A ground-state bootstrap for the XZ chain with off-diagonal exchange in a field

Each site n ∈ ℤ has a spin ½, with Pauli matrices Xₙ, Yₙ, Zₙ, and

H = Σₙ [−XₙXₙ₊₁ + 0.5 (XₙZₙ₊₁ + ZₙXₙ₊₁) − 1.5 ZₙZₙ₊₁ − 0.5 Zₙ].

Without a trial state, bound ⟨XₙZₙ₊₂⟩ and the energy per site, e, in every translation-invariant ground state.

Bounds are rounded outwards (lower ones down, upper ones up). Widths and percentages come from the printed bounds.

A ground state is stationary and no local operator A can lower its energy, so ⟨[H, A]⟩ = 0 and ⟨A†[H, A]⟩ ≥ 0. Here

[H, Xₙ] = 2i(−0.5Yₙ + 0.5Xₙ₋₁Yₙ − 1.5Zₙ₋₁Yₙ + 0.5YₙXₙ₊₁ − 1.5YₙZₙ₊₁),
[H, Yₙ] = 2i(0.5Xₙ − 0.5Xₙ₋₁Xₙ − Xₙ₋₁Zₙ + 1.5Zₙ₋₁Xₙ + 0.5Zₙ₋₁Zₙ − 0.5XₙXₙ₊₁ + 1.5XₙZₙ₊₁ − ZₙXₙ₊₁ + 0.5ZₙZₙ₊₁),
[H, Zₙ] = 2i(Xₙ₋₁Yₙ − 0.5Zₙ₋₁Yₙ + YₙXₙ₊₁ − 0.5YₙZₙ₊₁).

A semidefinite program over locally translation-invariant density matrices on three spins gives only ⟨XₙZₙ₊₂⟩ ≥ −1. Each line adds one equation, or the real part of one inequality, rescaled and with its strings translated to the origin. It was picked for its gain and brevity, from up to 12 violated ones tried at that step. Its value at the previous optimum and the program's new bound follow.
- A = 2X₂ − iX₁Y₂ + iZ₁Y₂: ⟨5X₁ + 3Z₁ + 8X₁X₂ − 9X₁Z₂ − 7Z₁X₂ + 36Z₁Z₂ − 4X₁X₃ + 12X₁Z₃ + 4Z₁X₃ − 12Z₁Z₃⟩ ≥ 16 (was −12.00), and now ⟨XₙZₙ₊₂⟩ ≥ −0.695.
- A = Z₁Y₂: ⟨3X₁ + Z₁ + Z₁X₂ + 2X₁Y₂Y₃ − Z₁X₂X₃ + 3Z₁X₂Z₃ − Z₁Y₂Y₃ − 2Z₁Z₂X₃ + Z₁Z₂Z₃⟩ = 0 (was 0.37), and now ⟨XₙZₙ₊₂⟩ ≥ −0.690.
- A = Y₁Z₂: ⟨3X₁ + Z₁ + X₁Z₂ − X₁X₂Z₃ − 2X₁Z₂Z₃ + 2Y₁Y₂X₃ − Y₁Y₂Z₃ + 3Z₁X₂Z₃ + Z₁Z₂Z₃⟩ = 0 (was −0.65), and now ⟨XₙZₙ₊₂⟩ ≥ −0.672.
- A = Y₁: ⟨X₁ − 2X₁X₂ + X₁Z₂ + Z₁X₂ + 2Z₁Z₂⟩ = 0 (was 0.16), and now ⟨XₙZₙ₊₂⟩ ≥ −0.666.

Starting afresh from ⟨XₙZₙ₊₂⟩ ≤ 1:
- A = 2Y₂ + iY₁Y₂ − 2iZ₁X₂: ⟨3X₁ − Z₁ − 18X₁X₂ − 8Y₁Y₂ + 14Z₁X₂ − 27Z₁Z₂ − 2X₁X₃ + 10X₁Z₃ − 4Z₁X₃ + 10Z₁Z₃⟩ ≤ −12 (was 10.00), and now ⟨XₙZₙ₊₂⟩ ≤ 0.776.
- A = 2X₂ + Z₂ + 2iZ₁Y₂: ⟨2X₁ − 24X₁X₂ + 19X₁Z₂ + 27Z₁X₂ − 52Z₁Z₂ − 16Z₁X₃ + 28Z₁Z₃⟩ ≤ −28 (was −22.56), and now ⟨XₙZₙ₊₂⟩ ≤ 0.760.
- A = Y₁: ⟨X₁ − 2X₁X₂ + X₁Z₂ + Z₁X₂ + 2Z₁Z₂⟩ = 0 (was −0.17), and now ⟨XₙZₙ₊₂⟩ ≤ 0.753.
- A = Z₁ + 2X₂ + 2iZ₁Y₂: ⟨2X₁ − 20X₁X₂ + 19X₁Z₂ + 4Y₁Y₂ + 19Z₁X₂ − 44Z₁Z₂ − 8Z₁X₃ + 24Z₁Z₃⟩ ≤ −24 (was −23.45), and now ⟨XₙZₙ₊₂⟩ ≤ 0.748.

Starting afresh from e ≤ 1.947:
- A = Y₂ − iZ₁X₂: ⟨4X₁X₂ − X₁Z₂ + 2Y₁Y₂ − 2Z₁X₂ + 6Z₁Z₂ + Z₁X₃ − 3Z₁Z₃⟩ ≥ 3 (was −10.39), and now e ≤ 0.175.
- A = Z₂ − iX₁Y₂ − iY₁X₂: ⟨8Z₁ + 12X₁X₂ − 7X₁Z₂ − 4Y₁Y₂ − 5Z₁X₂ + 8Z₁Z₂ − 4X₁X₃ − 2Z₁X₃ + 12Z₁Z₃⟩ ≥ 4 (was −13.10), and now e ≤ −0.478.
- A = 2X₁ + X₂ + 2iY₁Z₂: ⟨Z₁ + 4X₁X₂ − 17X₁Z₂ − 12Y₁Y₂ − 13Z₁X₂ + 54Z₁Z₂ + 8X₁Z₃ − 24Z₁Z₃⟩ ≥ 24 (was −4.41), and now e ≤ −0.551.

The state may be averaged over complex conjugation and over the Pauli strings that commute with H, which settles many equations. With the remaining ones that fit the window (for single strings A within it), and the inequalities of all A on k adjacent spins, the bounds are as follows. Widths are those of e, relative to the estimate |e| ≈ 2.30276 from the trial state below.

spins | k | equations | ⟨XₙZₙ₊₂⟩ | e | width / |e| | time
3 | 2 | 5 | −0.555 to 0.481 | −2.314 to −1.014 | 56% | 0.07 s
4 | 3 | 22 | −0.396 to −0.272 | −2.307 to −1.555 | 33% | 0.7 s
5 | 3 | 92 | −0.362 to −0.338 | −2.30317 to −1.882 | 18% | 2 s
6 | 3 | 376 | −0.3565 to −0.3533 | −2.303 to −2.254 | 2.1% | 47 s

A matrix-product state of bond dimension 16 has ⟨XₙZₙ₊₂⟩ = −0.3556 and proves e ≤ −2.30276. On five spins:

conditions | ⟨XₙZₙ₊₂⟩
equations only | −0.475 to 0.584
equations, k = 1 | −0.467 to 0.562
equations, k = 2 | −0.412 to −0.039
equations, k = 3 | −0.362 to −0.338
e ≤ −2.30276 only | −0.367 to −0.339
equations, k = 3, e ≤ −2.30276 | −0.3557 to −0.3528

On five spins positivity alone gives e ≥ −2.30317, and commutators add nothing to these digits. Without a trial state, the best bounds are −0.3565 ≤ ⟨XₙZₙ₊₂⟩ ≤ −0.3533 and −2.303 ≤ e ≤ −2.254. They come from the first table's row for six spins. The programs' certificates are not printed.